Using the spin of an open shell in a 2-RDM bound: 7 electrons in 6 orbitals of FeCN

FeCN. It lies along z. Bond lengths in Å: Fe–C 1.92. We keep 7 electrons in 6 localized ROHF/def2-SVP orbitals of the doublet, and freeze the other 32. Filled in the mean field: 1 = σ(Fe–C), 2 = dyz(Fe), 3 = dxz(Fe). Half filled: 4 = s(Fe). Empty: 5 = dxy(Fe), 6 = dz²(Fe).

H = Σ h_pq E_pq + ½ Σ (pq|rs)(E_pq E_rs − δ_qr E_ps), where E_pq = a_p†a_q + b_p†b_q, and a and b annihilate up and down electrons. Our bounds are for this finite model, defined by these rounded integrals, with h_pq = h_qp, (pq|rs) = (qp|rs) = (rs|pq) and all others zero. All energies are in millihartree.
h11 = −2968, h22 = −4268, h33 = −4268, h44 = −2341, h55 = −4127, h66 = −4006, h14 = 122, h16 = −351, h46 = 568
(11|11) = 613, (11|22) = 377, (11|33) = 377, (11|44) = 248, (11|55) = 357, (11|66) = 392, (22|22) = 899, (22|33) = 830, (22|44) = 395, (22|55) = 821, (22|66) = 796, (33|33) = 899, (33|44) = 395, (33|55) = 821, (33|66) = 796, (44|44) = 315, (44|55) = 393, (44|66) = 384, (55|55) = 881, (55|66) = 758, (66|66) = 791
(12|12) = 7, (13|13) = 7, (14|14) = 11, (15|15) = 2, (16|16) = 44, (23|23) = 35, (24|24) = 8, (25|25) = 34, (26|26) = 22, (34|34) = 8, (35|35) = 34, (36|36) = 22, (45|45) = 11, (46|46) = 39, (56|56) = 34
(11|14) = −58, (11|16) = −59, (11|46) = −27, (22|14) = −17, (22|16) = 98, (22|46) = −128, (33|14) = −17, (33|16) = 98, (33|46) = −128, (44|14) = 3, (44|16) = 32, (44|46) = −26, (55|14) = −11, (55|16) = 91, (55|46) = −121, (66|14) = −23, (66|16) = 90, (66|46) = −122
(12|26) = 6, (12|35) = 5, (13|25) = 5, (13|36) = 6, (14|16) = 11, (14|46) = 4, (15|23) = −1, (15|45) = 1, (15|56) = 4, (16|46) = −23, (23|45) = 6, (23|56) = −16, (24|26) = −4, (24|35) = −1, (25|34) = −1, (25|36) = 9, (26|35) = 9, (34|36) = −4, (45|56) = −10

How cheaply can we narrow the window on the energy E of the lowest doublet, and how much comes from its spin alone? The variational 2-RDM (two-electron reduced density matrix) lower bound, or bootstrap, is a semidefinite program. Its unknowns are the one- and two-body moments (expectation values), and it minimizes ⟨H⟩ under conditions that the true state meets. The moments that it finds, the minimizer, need not be those of any state. They can be taken real, and averaged over spin rotations and the changes of orbitals' signs that leave H unchanged. For an open shell, averaging over rotations makes the program smaller but the bound weaker. We start with the sum rules ⟨N⟩ = 7, ⟨E_pq N⟩ = 7⟨E_pq⟩ and ⟨S²⟩ = ¾, and with ⟨O†O⟩ ≥ 0 for every O that removes two electrons (the P condition), adds two (Q) or moves one (G). Our plan from the start is to take the state with Sz = S in place of the average over rotations. In the first step we compare that with some cheap conditions, and then we set a target for the gap. At each later step we try further conditions, going on to larger ones, up to a limit, if none gains much. We shortlist them by their results, and from that list keep the cheapest that meets the target, or else the cheapest that gains at least nine tenths as much as the best.

For orbital 1, say, α1 = a1†a1, β1 = b1†b1, α1′ = 1 − α1, n1 = E11, m1 = 2 − n1, S1 is its spin, and s1 projects on single occupation. A configuration lists the number of electrons in each orbital. The upper bound comes from a truncated configuration-interaction (CI) trial state, here CI with at most one singly occupied orbital, at −14667.22. Its main configurations, with their weights rounded down, are 222100 93.5%, 220120 2.4%, 202120 2.4%, 220102 0.47%, 202102 0.47%, 200122 0.26%. We build several such states with the help of full CI, which is affordable here, and pick one with a small error. Full CI also guides the search, by showing how much is left to gain. Numbers are computed in floating point unless they are called proved. Proved bounds are rounded outwards. Unproved energies and gains can be off by 1 in their last digit, as we round them so that they add up. Working uses the printed numbers, an expectation value given without working uses the unrounded moments, and a 0 may be a small number rounded.

Step 1. P, Q and G give −14707.34, which leaves a gap of 40.12. We show a few of the moments, rounded, in units of 10⁻³. We mostly pick ones that differ a lot from the trial state's, or that a test below depends on.
moment | meaning | trial state | minimizer
s5 | dxy(Fe) singly occupied | 0 | 630
m2n6 | holes in dyz(Fe) times electrons in dz²(Fe) | 32 | 581
S2·S4 | spin correlation of dyz(Fe) and s(Fe) | 0 | −313
S4·S5 | spin correlation of s(Fe) and dxy(Fe) | 0 | −315
S4·S6 | spin correlation of s(Fe) and dz²(Fe) | 0 | −276
E64 | an electron from s(Fe) to dz²(Fe) | −13 | −247
E52E63 | electrons from dyz(Fe) to dxy(Fe) and from dxz(Fe) to dz²(Fe) | 0 | −196
Against the trial state, the minimizer changes the terms of H that move no electrons by +36.4. Among the others, it saves most on moving an electron from s(Fe) to dz²(Fe) (−70.8).

In this step we search separately for inequalities that involve the total spin, and reserve up to two numbered tests for them, even if other kinds of test promise more. To find the other numbered tests, we scan thousands of simple inequalities and equations at the minimizer, and pick a few that it breaks, favouring short ones with a large estimated gain.

(1) Let T = S4 + S6, the spin of s(Fe) and dz²(Fe), and R = S − T. They must couple to spin ½, so T·S = ½(S² + T² − R²) is 0 if T² = 0, and otherwise has these ranges: T² = ¾, −¼ to ¾; T² = 2, −½ to 1. So T² + 3 T·S ≥ 0.
⟨T²⟩ = ⟨¾ s4 + ¾ s6 + 2 S4·S6⟩ = ¾(865) + ¾(274) + 2(−276) ≈ 302
⟨T·R⟩ = ⟨S1·S4 + S2·S4 + S3·S4 + S4·S5 + S1·S6 + S2·S6 + S3·S6 + S5·S6⟩ = −1 + (−313) + (−313) + (−315) + (−1) + 64 + 64 + 44 = −771
With T·S = T² + T·R, ⟨T² + 3 T·S⟩ = ⟨4 T² + 3 T·R⟩ = 4(302) + 3(−771) = −1105, which is impossible. The trial state gives 2998.

(2) While s(Fe) holds one electron, the other orbitals have spin 0 or 1, to make ½ in all. Then S4·S = ½(S² + S4² − (S − S4)²) is ¾ or −¼. So S4·S ≥ −¼ s4.
⟨S4·S⟩ = ⟨¾ s4 + S1·S4 + S2·S4 + S3·S4 + S4·S5 + S4·S6⟩ = ¾(865) + (−1) + (−313) + (−313) + (−315) + (−276) ≈ −569
⟨¼ s4 + S4·S⟩ = ¼(865) + (−569) ≈ −353, which is impossible. The trial state gives 997. Mixing in 353/1350 ≈ 26% of the trial state would repair it, so alone it can close at most that much of the gap.

(3) X = α4 + α6 − α2′ takes integer values, so X(X − 1) ≥ 0.
⟨½X(X − 1)⟩ = ⟨α2′ − α2′α4 − α2′α6 + α4α6⟩ = 311 − 282 − 124 + 9 = −86, which is impossible. The trial state gives 15.5.

Erdahl's T1 condition is ⟨O†O + OO†⟩ ≥ 0 for any sum O of products of three annihilators. The three-body terms cancel. T2 is like T1, but for products of a creator followed by two annihilators. Braces limit O to some orbitals. Three sets in braces give the orbitals for each of O's three factors. Doublet or quartet limits O to that spin. We can ask that a few orbitals have a positive reduced density matrix, with only the electron numbers and spins that the other orbitals can complete. Its higher moments are new unknowns, shared with any other condition on those orbitals. Three-positivity is ⟨O†O⟩ ≥ 0 for every O with terms of degree one and three, with the three-body moments as new unknowns.
A condition's cost is its number of Lagrange multipliers: one for an equation or inequality, and r(r + 1)/2 for each spin block with r rows, which makes 2034 for P, Q and G. Its least eigenvalue is that of its matrix at the current minimizer, in the moments' units, with a row for each distinct product of operators. Its gain is the rise in the bound when we add it and solve again. A density matrix has a row for each allowed state. Higher moments are chosen to make the least eigenvalue as large as possible, even where kept conditions share them.
Instead of averaging over rotations, we can take the member |ψ⟩ of the multiplet with Sz = S. Its up and down moments are then separate unknowns, the sum rules say that N↑ − 4, N↓ − 3 and S₊ = Σ a_p†b_p annihilate it, and each block has one change in Sz instead of one spin.
To search for good orbitals for a type of condition, we estimate the gains of many choices, solve with up to three of the most promising, and list the best. Other candidates may just take the orbitals of a numbered test. In all we solve with 16 conditions, and list 10.
condition | cost | least eigenvalue | gain
(2) alone | 1 | – | 2.72
(2) for every choice of orbitals | 6 | – | 2.84
(1) for every choice of orbitals | 15 | – | 3.59
(3) for every choice of orbitals | 20 | – | 6.81
density matrix of {2,4,6} | 104 | −5.7 | 3.95
T2 on {4,5,6} | 423 | −92 | 4.83
T1 on {2,4,5}{4,5,6}{2,3,5,6} | 650 | −91 | 15.79
three-positivity on {4,5,6} | 1094 | −53 | 5.25
quartet T2 on {2,3,4,5,6} | 1275 | −103 | 13.85
P, Q and G for Sz = S | 5772 | – | 18.35
Taking Sz = S gains most in this table, but we put a low cap on the others' cost. Adding all of T1 instead would gain 20.78 at a cost of 2695. As planned, we take Sz = S from now on, and the gap falls to 21.77. We set a target of 7.

Step 2.
moment | meaning | trial state | minimizer
s5 | dxy(Fe) singly occupied | 0 | 715
α4 − β4 | spin density of s(Fe) | 997 | −299
α5 − β5 | spin density of dxy(Fe) | 0 | 509
S4·S5 | spin correlation of s(Fe) and dxy(Fe) | 0 | −356
E64 | an electron from s(Fe) to dz²(Fe) | −13 | −119

The negative eigenvalues of the whole T1 matrix, over spin orbitals, add up to −1092 in those units, with most weight on products of the orbitals 246 (12%), 346 (12%), 236 (11%) and 245 (8%). Those of T2 add up to −3549, led by 5†46 (5%), 6†45 (4%), 4†26 (3%) and 4†36 (3%).

(4) An orbital that is empty or doubly occupied acts as a spin ½ (Anderson's pseudospin), which adding a pair flips. W = ¼[(n5 − 1)(n6 − 1) + (E56² + E65²)] is a product of the pseudospins of dxy(Fe) and dz²(Fe). It is ¼ or −¾ if neither is singly occupied, and otherwise 0. So W ≤ ¼(1 − s5).
⟨¼(1 − s5) − W⟩ = ⟨¼ α6 + ¼ β6 + ½ α5β5 − ¼ α5α6 − ¼ β5α6 − ¼ α5β6 − ¼ β5β6 − a6†b6†b5a5⟩ = ¼(188) + ¼(98) + ½(25) − ¼(93) − ¼(125) − ¼(95) − ¼(72) − 2 = −14.25, which is impossible. The trial state gives 8.9. So alone it can close at most 14.25/23.15 ≈ 62% of the gap.

(5) X = α4 + α6 − β5 takes integer values, so X(X − 1) ≥ 0.
⟨½X(X − 1)⟩ = ⟨β5 − α4β5 + α4α6 − β5α6⟩ = 128 − 111 + 63 − 125 = −45, which is impossible. The trial state gives 11.5.

(6) In a doublet, the spins of dyz(Fe) and dxz(Fe) are correlated equally along every axis, since 3 S2z S3z − S2·S3 has spin 2, which can't couple ½ to ½.
⟨3 S2z S3z − S2·S3⟩ = ⟨½ α2′α3′ − ½ β2′α3′ − ½ α2′β3′ + a2†b3†b2a3 + ½ β2′β3′⟩ = ½(50) − ½(95) − ½(95) + (−43) + ½(76) = −75, which is impossible.

T2′ extends T2 by letting each of its two squares add its own single annihilators, on any of the same orbitals, to O. Spin-resolved P, Q and G count only the part of O|ψ⟩ whose spin equals its Sz = M ≥ 0. With O′ = [S₊, O] and O″ = [S₊, O′], its squared norm is ⟨O†O⟩ − ⟨O′†O′⟩/(2M + 2) + ⟨O″†O″⟩/(2(2M + 2)(2M + 3)). The quadrupole sum rules say that all two-body operators of spin 2 have zero expectation in a doublet.
We solve with 17 conditions, and list 12. From a long list like this one we also drop some at random, but never the best of all.
condition | cost | least eigenvalue | gain
(4) alone | 1 | – | 0.20
T2 on {5}†{6}{4,6} | 22 | −62 | 2.27
(4) for every choice of orbitals | 30 | – | 0.20
(5) for every choice of orbitals | 60 | – | 0.70
quadrupole sum rules | 120 | – | 4.57
density matrix of {4,5,6} | 218 | – | 4.29
T1 on {2,3,5,6} | 620 | −56 | 4.89
spin-resolved Q | 786 | −69 | 0.54
spin-resolved P | 786 | −12 | 0.06
T2′ on {4,6}†{2,3}{5,6} | 1262 | −47 | 3.49
T2 on {4,5,6} | 1422 | −64 | 2.75
spin-resolved G | 3294 | −89 | 1.33
We keep the quadrupole sum rules, and the gap falls to 17.20.

Step 3.
moment | meaning | trial state | minimizer
s5 | dxy(Fe) singly occupied | 0 | 685
α4 − β4 | spin density of s(Fe) | 997 | −44
α5 − β5 | spin density of dxy(Fe) | 0 | 399
S4·S5 | spin correlation of s(Fe) and dxy(Fe) | 0 | −371
E64 | an electron from s(Fe) to dz²(Fe) | −13 | −97

The negative eigenvalues of T1 add up to −829, led by 236 (9%), 255 (9%), 355 (9%) and 246 (6%). Those of T2 add up to −2822, led by 5†46 (6%), 6†45 (5%), 5†26 (4%) and 5†36 (4%).

(7) X = α5 + β5 − α6 takes integer values, so X(X − 1) ≥ 0.
⟨½X(X − 1)⟩ = ⟨α6 + α5β5 − α5α6 − β5α6⟩ = 128 + 26 − 93 − 107 = −46, which is impossible. The trial state gives 61.

(8) This tests the spins and occupations of s(Fe), dxy(Fe) and dz²(Fe) with the T2 operators u = b5†b4a6, v = a5†a4a6, w = b5†a4b6 and x = b5†a4b4, writing (u,v) for ⟨u†v + vu†⟩.
(u,u) = ⟨β4β5′α6 + β4′β5α6′⟩ = ⟨β5 − β4β5 + β4α6 − β5α6⟩ = 168 − 28 + 50 − 107 = 83
(v,v) = ⟨α4α5′α6 + α4′α5α6′⟩ = ⟨α5 − α4α5 + α4α6 − α5α6⟩ = 568 − 91 + 58 − 93 = 442
(w,w) = ⟨α4β5′β6 + α4′β5β6′⟩ = ⟨β5 − α4β5 + α4β6 − β5β6⟩ = 168 − 147 + 88 − 80 = 29
(x,x) = ⟨α4β4β5′ + α4′β4′β5⟩ = ⟨β5 + α4β4 − α4β5 − β4β5⟩ = 168 + 47 − 147 − 28 = 40
(u,v) = ⟨a4†b5†b4a5⟩ = 248
(u,w) = ⟨−a4†b6†b4a6⟩ = −40
(u,x) = ⟨−a6†a4β4 + a6†a4β5⟩ = −(−44) + (−11) = 33
(v,w) = ⟨a5†b6†b5a6⟩ = −3
(v,x) = ⟨a6†b5†b4a5⟩ = 9
(w,x) = ⟨b6†b4α4 − b6†b4β5⟩ = −54 − (−29) = −25
For O = 4u − 2v + 2w − x, (O,O) = 16(83) + 4(442) + 4(29) + 40 − 16(248) + 16(−40) − 8(33) − 8(−3) + 4(9) − 4(−25) = −1460, which is impossible. The trial state gives 948. So alone it can close at most 1460/2408 ≈ 61% of the gap.

We solve with 19 conditions, and list 12.
condition | cost | least eigenvalue | gain
(8) alone | 1 | – | 0.91
T2 on {5}†{4}{4,6} | 22 | −59 | 1.40
density matrix of {5,6} | 26 | – | 0.23
(7) for every choice of orbitals | 30 | – | 0.26
density matrix of {4,5,6} | 218 | – | 2.65
T1 on {2,3,5,6} | 620 | −59 | 2.68
spin-resolved Q | 786 | −2.3 | 0.16
spin-resolved P | 786 | −11 | 0.08
density matrices of {1,5,6}, {2,5,6}, {3,5,6} and {4,5,6} | 872 | – | 3.12
T2 on {4,5,6} | 1422 | −71 | 1.79
T1 on {2,3,4,5,6} | 2660 | −78 | 6.41
spin-resolved G | 3294 | −45 | 1.22
We keep T1 on {2,3,4,5,6}, and the gap falls to 10.79.

Step 4. The unit is now 10⁻⁴.
moment | meaning | trial state | minimizer
s5 | dxy(Fe) singly occupied | 0 | 6548
α4 − β4 | spin density of s(Fe) | 9974 | −1529
α5 − β5 | spin density of dxy(Fe) | 0 | 4608
S4·S5 | spin correlation of s(Fe) and dxy(Fe) | 0 | −3186
E64 | an electron from s(Fe) to dz²(Fe) | −126 | −1246
Against the trial state, the minimizer changes the terms of H that move no electrons by +25.8. Among the others, it saves most on moving an electron from s(Fe) to dz²(Fe) (−29.4).

The negative eigenvalues of T1 add up to −602, led by 144 (15%), 145 (11%), 146 (10%) and 166 (5%).

(9) O = 2 a4b5 + b4a5 leads to M = ½, and has O′ = 3 b5b4 and O″ = 0.
⟨O†O⟩ = ⟨β4α5 + 4 α4β5 − 4 a4†b5†b4a5⟩ = 4618 + 4(1030) − 4(2124) = 242
⟨O′†O′⟩ = ⟨9 β4β5⟩ = 9(224) = 2016
So the part with that spin has a squared norm proportional to 3⟨O†O⟩ − ⟨O′†O′⟩ = 3(242) − 2016 = −1290, which is impossible. The trial state gives 6277. So alone it can close at most 1290/7567 ≈ 17% of the gap.

We solve with 10 conditions, and list 8.
condition | cost | least eigenvalue | gain
(9) alone | 1 | – | 0.13
density matrix of {1,4,6} | 218 | – | 1.90
T1 on {1,4,5,6} | 620 | −67 | 0.94
spin-resolved Q | 786 | −58 | 0.23
spin-resolved P | 786 | −121 | 0.20
density matrices of {1,5,6}, {2,5,6}, {3,5,6} and {4,5,6} | 872 | – | 1.23
density matrices of {1,4,6}, {2,4,6}, {3,4,6} and {4,5,6} | 872 | – | 2.92
spin-resolved G | 3294 | −96 | 0.63
We keep the density matrices of {1,4,6}, {2,4,6}, {3,4,6} and {4,5,6}, and the gap falls to 7.87.

Step 5.
moment | meaning | trial state | minimizer
s5 | dxy(Fe) singly occupied | 0 | 7356
α4 − β4 | spin density of s(Fe) | 9974 | −2307
α5 − β5 | spin density of dxy(Fe) | 0 | 4957
S4·S5 | spin correlation of s(Fe) and dxy(Fe) | 0 | −3563
E64 | an electron from s(Fe) to dz²(Fe) | −126 | −984

The negative eigenvalues of T1 add up to −111, led by 166 (12%), 155 (10%), 255 (8%) and 355 (8%). Those of T2 add up to −412, led by 1†15 (10%), 2†16 (4%), 3†16 (4%) and 1†12 (3%).

We solve with 16 conditions, and list 12.
condition | cost | least eigenvalue | gain
spin-resolved P | 786 | −1.8 | 0.00
spin-resolved Q | 786 | −5.1 | 0.03
density matrices of {1,2,3}, {1,2,4}, {1,2,5} and {1,2,6} | 872 | – | 0.00
T2′ on {1,2,3} | 1896 | 7.1 | 0.00
T2′ on {1,4,5,6}†{1}{1,4,5,6} | 2508 | −1.4 | 0.01
spin-resolved G | 3294 | −12 | 0.15
T2 on {1,4,5,6} | 8432 | −4.3 | 0.03
all of T1 | 8610 | −23 | 0.28
T2′ on {1,3,4,5}†{1,4,5,6}{2,4,5,6} | 22520 | −13 | 0.16
T2′ on {2,3,4,5,6} | 36960 | −90 | 0.49
T2 on {1,2,3,4,5,6}†{1,2,3,6}{1,2,3,5,6} | 45480 | −15 | 0.09
T2′ on {1,3,4,5}†{2,3,4,5,6}{1,2,3,4,5,6} | 48816 | −15 | 0.23
We keep T2′ on {2,3,4,5,6}, and the gap falls to 7.38.

Step 6.
moment | meaning | trial state | minimizer
s5 | dxy(Fe) singly occupied | 0 | 7527
α4 − β4 | spin density of s(Fe) | 9974 | −2187
α5 − β5 | spin density of dxy(Fe) | 0 | 4842
S4·S5 | spin correlation of s(Fe) and dxy(Fe) | 0 | −3845
E64 | an electron from s(Fe) to dz²(Fe) | −126 | −843

The negative eigenvalues of T1 add up to −74, led by 155 (15%), 166 (12%), 255 (7%) and 355 (7%). Those of T2 add up to −131, led by 1†15 (23%), 1†12 (5%), 1†13 (5%) and 1†22 (5%).

condition | cost | least eigenvalue | gain
density matrices of all pairs | 390 | – | 0.08
spin-resolved Q | 786 | −4.1 | 0.03
spin-resolved P | 786 | −8.8 | 0.01
density matrices of {1,2,3}, {1,2,4}, {1,2,5} and {1,2,6} | 872 | – | 0.03
spin-resolved G | 3294 | −12 | 0.15
all of T1 | 8610 | −21 | 0.12
T2′ on {1,2,3,4,5,6}†{5,6}{2,3,4,5,6} | 24456 | −28 | 0.39
We keep T2′ on {1,2,3,4,5,6}†{5,6}{2,3,4,5,6}, and the gap falls to 6.99.

That meets the target. All three spin-resolved conditions and the quadrupole sum rules, in place of our additions, would leave 15.90. Leaving out each addition in turn would lose 0.11, 0.19, 1.64, 0.38 and 0.39. For comparison, P, Q and G for Sz = S would leave 9.50 with all of T1 at a cost of 8610, or 7.73 with all of T2′ at a cost of 109632.

For the conditions that we kept, the Lagrange multipliers write H as a constant plus terms with nonnegative expectation values (a sum-of-squares certificate, too long to print). Rounding them and the trial state, checking in exact arithmetic and rounding the result outwards proves −14674.21 ≤ E ≤ −14667.21.
Evaluating the certificate in the trial state shows where the remaining gap is, rounded so as to add up: 0.01 in P, 0.55 in Q, 0.13 in G, 1.15 in T1 on {2,3,4,5,6}, 0.90 in the density matrices of {1,4,6}, {2,4,6}, {3,4,6} and {4,5,6}, 4.05 in T2′ on {2,3,4,5,6} and 0.20 in T2′ on {1,2,3,4,5,6}†{5,6}{2,3,4,5,6}. The other condition has under 0.01. Full CI gives −14672.06, so 4.84 of the gap is the trial state's own error.